Masses 1, 2 and 4 with charges 2, 1 and 3 in a 3D trap, at coupling 0.2

In the 3D continuum (ħ = 1), with no exchange symmetry imposed,
H = p₁²/2 + p₂²/4 + p₃²/8 + r₁² + r₂²/2 + 3r₃²/2 + 0.4/r₁₂ + 1.2/r₁₃ + 0.6/r₂₃.
Bound the lowest energy E.

Final and intermediate bounds are rounded outwards (lower ones down, upper ones up), with their coefficients rounded in the safe direction. Gaps come from the printed bounds.

1. No repulsion. Dropping the positive repulsion leaves independent oscillators, so E ≥ (3/2)(√2 + √2/2 + √3/2) ≥ 4.481.

2. Tangents. By convexity in r², g/r ≥ 3g/(2d) − gr²/(2d³):
d = 1.6: 0.4/r₁₂ ≥ 0.375 − 0.098r₁₂²/2
d = 1.4: 1.2/r₁₃ ≥ 1.2857 − 0.438r₁₃²/2
d = 1.4: 0.6/r₂₃ ≥ 0.6428 − 0.219r₂₃²/2
The potential is then at least 2.3035 + Σ Kᵢⱼrᵢ·rⱼ/2, with K = [1.464, 0.098, 0.438; 0.098, 0.683, 0.219; 0.438, 0.219, 2.343].

3. A sum of squares. For symmetric B and the mass matrix M, Σ ‖(∇ⱼ + (Br)ⱼ)ψ‖²/(2mⱼ) ≥ 0 says that the kinetic energy plus r·BM⁻¹Br/2 is at least (3/2)Σ Bᵢᵢ/mᵢ. B = [1.2, 0.05, 0.22; 0.05, 1.15, 0.16; 0.22, 0.16, 3.01] leaves
K − BM⁻¹B = [0.01065, 0.00045, 0.00445; 0.00045, 0.01285, −0.0044; 0.00445, −0.0044, 0.016775],
which is diagonally dominant, hence nonnegative. Dropping it, E ≥ 2.3035 + (3/2)(1.2 + 1.15/2 + 3.01/4) ≥ 6.094.

4. A Gaussian trial state. In exp(−r·Cr/20), ⟨pᵢ²⟩ = 0.15Cᵢᵢ, and each Cartesian component has the covariance 5C⁻¹. A component of rᵢⱼ has the variance σ² = 5(C⁻¹ᵢᵢ + C⁻¹ⱼⱼ − 2C⁻¹ᵢⱼ), and ⟨1/rᵢⱼ⟩ = √(2/π)/σ. Take C = [12, 1, 3; 1, 11, 2; 3, 2, 29], whose leading minors are 12, 131, 3664, with C⁻¹ = [315, −23, −31; −23, 339, −21; −31, −21, 131]/3664.
Kinetic energy: 0.075(12 + 11/2 + 29/4) ≤ 1.8563
Trap: (15/2)(2·315 + 339 + 3·131)/3664 ≤ 2.7880
Repulsion: √(1465.6/π)·(0.4/√700 + 1.2/√508 + 0.6/√512) ≤ 2.0493
So E ≤ 1.8563 + 2.7880 + 2.0493 ≤ 6.694.

Result: 6.094 ≤ E ≤ 6.694. The gap is 27.1% of the trial energy's rise above step 1, 2.213.

Second case. With no exchange symmetry imposed,
H = p₁²/2 + p₂²/4 + p₃²/8 + r₁² + r₂²/2 + 3r₃²/2 + 1/r₁₂ + 3/r₁₃ + 1.5/r₂₃.

1. No repulsion. As in the last case.

2. Tangents. By convexity in r², g/r ≥ 3g/(2d) − gr²/(2d³):
d = 2: 1/r₁₂ ≥ 0.75 − 0.125r₁₂²/2
d = 1.6: 3/r₁₃ ≥ 2.8125 − 0.733r₁₃²/2
d = 1.6: 1.5/r₂₃ ≥ 1.4062 − 0.367r₂₃²/2
The potential is then at least 4.9687 + Σ Kᵢⱼrᵢ·rⱼ/2, with K = [1.142, 0.125, 0.733; 0.125, 0.508, 0.367; 0.733, 0.367, 1.9].

3. A sum of squares. B = [1.04, 0.06, 0.43; 0.06, 0.98, 0.3; 0.43, 0.3, 2.58] leaves
K − BM⁻¹B = [0.012375, 0.00095, −0.00055; 0.00095, 0.0017, 0.0007; −0.00055, 0.0007, 0.006],
which is diagonally dominant, hence nonnegative. Dropping it, E ≥ 4.9687 + (3/2)(1.04 + 0.98/2 + 2.58/4) ≥ 8.231.

4. A Gaussian trial state. Take C = [10, 1, 5; 1, 9, 3; 5, 3, 25], whose leading minors are 10, 89, 1940, with C⁻¹ = [216, −10, −42; −10, 225, −25; −42, −25, 89]/1940.
Kinetic energy: 0.075(10 + 9/2 + 25/4) ≤ 1.5563
Trap: (15/2)(2·216 + 225 + 3·89)/1940 ≤ 3.5722
Repulsion: √(776/π)·(1/√461 + 3/√389 + 1.5/√364) ≤ 4.3583
So E ≤ 1.5563 + 3.5722 + 4.3583 ≤ 9.487.

Result: 8.231 ≤ E ≤ 9.487. The gap is 25.1% of the trial energy's rise above step 1, 5.006.

Third case. With no exchange symmetry imposed,
H = p₁²/2 + p₂²/4 + p₃²/8 + r₁² + r₂²/2 + 3r₃²/2 + 2/r₁₂ + 6/r₁₃ + 3/r₂₃.

1. No repulsion. Dropping the positive repulsion leaves independent oscillators, so E ≥ (3/2)(√2 + √2/2 + √3/2) ≥ 4.48.

2. Tangents. By convexity in r², g/r ≥ 3g/(2d) − gr²/(2d³):
d = 2: 2/r₁₂ ≥ 1.5 − 0.25r₁₂²/2
d = 1.9: 6/r₁₃ ≥ 4.736 − 0.875r₁₃²/2
d = 2: 3/r₂₃ ≥ 2.25 − 0.375r₂₃²/2
The potential is then at least 8.486 + Σ Kᵢⱼrᵢ·rⱼ/2, with K = [0.875, 0.25, 0.875; 0.25, 0.375, 0.375; 0.875, 0.375, 1.75].

3. A sum of squares. B = [0.87, 0.16, 0.58; 0.16, 0.79, 0.29; 0.58, 0.29, 2.33] leaves
K − BM⁻¹B = [0.0212, 0.00555, 0.00935; 0.00555, 0.016325, −0.001275; 0.00935, −0.001275, 0.014325],
which is diagonally dominant, hence nonnegative. Dropping it, E ≥ 8.486 + (3/2)(0.87 + 0.79/2 + 2.33/4) ≥ 11.25.

4. A Gaussian trial state. Take C = [9, 2, 6; 2, 7, 4; 6, 4, 22], whose leading minors are 9, 59, 998, with C⁻¹ = [138, −20, −34; −20, 162, −24; −34, −24, 59]/998.
Kinetic energy: 0.075(9 + 7/2 + 22/4) = 1.35
Trap: (15/2)(2·138 + 162 + 3·59)/998 ≤ 4.622
Repulsion: √(399.2/π)·(2/√340 + 6/√265 + 3/√269) ≤ 7.440
So E ≤ 1.35 + 4.622 + 7.440 ≤ 13.42.

Result: 11.25 ≤ E ≤ 13.42. The gap is 24.3% of the trial energy's rise above step 1, 8.94.